Random springs in a harmonic honeycomb lattice: the zero-point energy

Atoms of mass 1 (A) and 3 (B) on an infinite honeycomb lattice with alternating A and B atoms move in two dimensions. A spring along the unit vector d costs ½K(d·(x_i − x_j))², with K = 3 to first neighbours (3/2 springs per atom) and K = 1 to second neighbours (3 springs per atom). Independently, with probability 3/4, each spring has its stiffness multiplied by 1/4.
Bound the quantum ground-state energy per atom, e, with ħ = 1.

Bounds and ranges, including those in percent, are rounded outwards (lower ends down, upper ends up). Gaps and other percentages come from the printed bounds.

Let ξ = 1 or 1/4 be the factor on a spring's stiffness, so that ξ_k = ⟨ξᵏ⟩ = 7/16, 19/64, 67/256, 259/1024. With D the force-constant matrix in mass-weighted coordinates, e = ½ tr √D per atom. This is 2.04762 to 2.04799 if every ξ = 1, and 1.02381 to 1.02400 if every ξ = 1/4. It is jointly concave in the ξ's and, as a trace norm, jointly convex in their square roots. By Jensen's inequality, the uniform crystal with ξ = 7/16 gives e ≤ 1.3547, and that with ξ = 25/64 = ⟨√ξ⟩² gives e ≥ 1.2797. The latter is also the energy of two pure domains, up to rounding.

At most μ₀ = 2 modes per atom can have ω > 0. The moments μ_k = tr Dᵏ per atom are sums over closed walks on the springs. Staying on one has the weight K(1/m_i + 1/m_j), and stepping to another at the same atom ±K/m times the cosine of their angle. Using one spring j times brings a factor ξ_j:
μ₁ = 10ξ₁ = 35/8
μ₂ = (92/3)ξ₂ + (265/6)ξ₁² = 26969/1536
μ₃ = (976/9)ξ₃ + (1174/3)ξ₁ξ₂ + 130ξ₁³ = 1660643/18432
μ₄ = (11024/27)ξ₄ + (47408/27)ξ₁ξ₃ + (58843/72)ξ₂² + (29531/12)ξ₁²ξ₂ + (3092/27)ξ₁⁴ ≈ 520.3821

Now 2e sums ω over the modes, and μ_k sums ω²ᵏ. By Hölder's inequality, e ≤ ½√(μ₀μ₁) ≤ 1.4791 and e ≥ ½√(μ₁³/μ₂) ≥ 1.0919. Polynomials that are nonnegative for ω ≥ 0 and have no odd power beyond ω, summed over the modes, do better:
(ω − 1)²(ω − 2.5)²(ω² + 7ω + 14.75) = ω⁶ − 17ω⁴ + 138.1875ω² − 214.375ω + 92.1875 ≥ 0, so 428.75e ≤ 92.1875μ₀ + 138.1875μ₁ − 17μ₂ + μ₃, or e ≤ 1.3541.
ω(ω − 1.5)²(ω − 2.5)²(316ω³ + 2528ω² + 7201ω + 7680) = 316ω⁸ − 5597ω⁶ + 36387.25ω⁴ − 129135.9375ω² + 108000ω ≥ 0, so 216000e ≥ 129135.9375μ₁ − 36387.25μ₂ + 5597μ₃ − 316μ₄, or e ≥ 1.2310.

Such polynomials with n double roots need the moments up to μ_2n, and the best roots are Gauss nodes. The moments are exact, from an expansion in the fluctuations of ξ with the listed number of terms.
n | μ_2n/μ_(2n−1) | terms | e ≥ | e ≤ | gap/upper bound | seconds from n − 1 to n
2 | 5.78 | 2462 | 1.233 | 1.353 | 8.9% | 0.008
3 | 6.44 | 38926 | 1.271 | 1.330 | 4.4% | 0.08
4 | 6.81 | 573426 | 1.2917 | 1.3218 | 2.3% | 2
In all, 1.2917 ≤ e ≤ 1.3218.

The random mixture lies 0.9% to 3.3% above two pure domains. At other probabilities, with n = 3 or the domains for the lower bound:
probability | μ₁ | μ₂ | e ≥ | e ≤ | excess over domains
0.1 | 9.25 | 65.582 | 1.9452 (domains) | 1.9720 | at most 1.4%
0.25 | 8.125 | 52.636 | 1.792 | 1.837 | 0.0004% to 2.5302%
0.5 | 6.25 | 12881/384 | 1.543 | 1.596 | 0.4% to 4.0%
0.9 | 3.25 | 9.4568 | 1.1261 (domains) | 1.1555 | at most 2.7%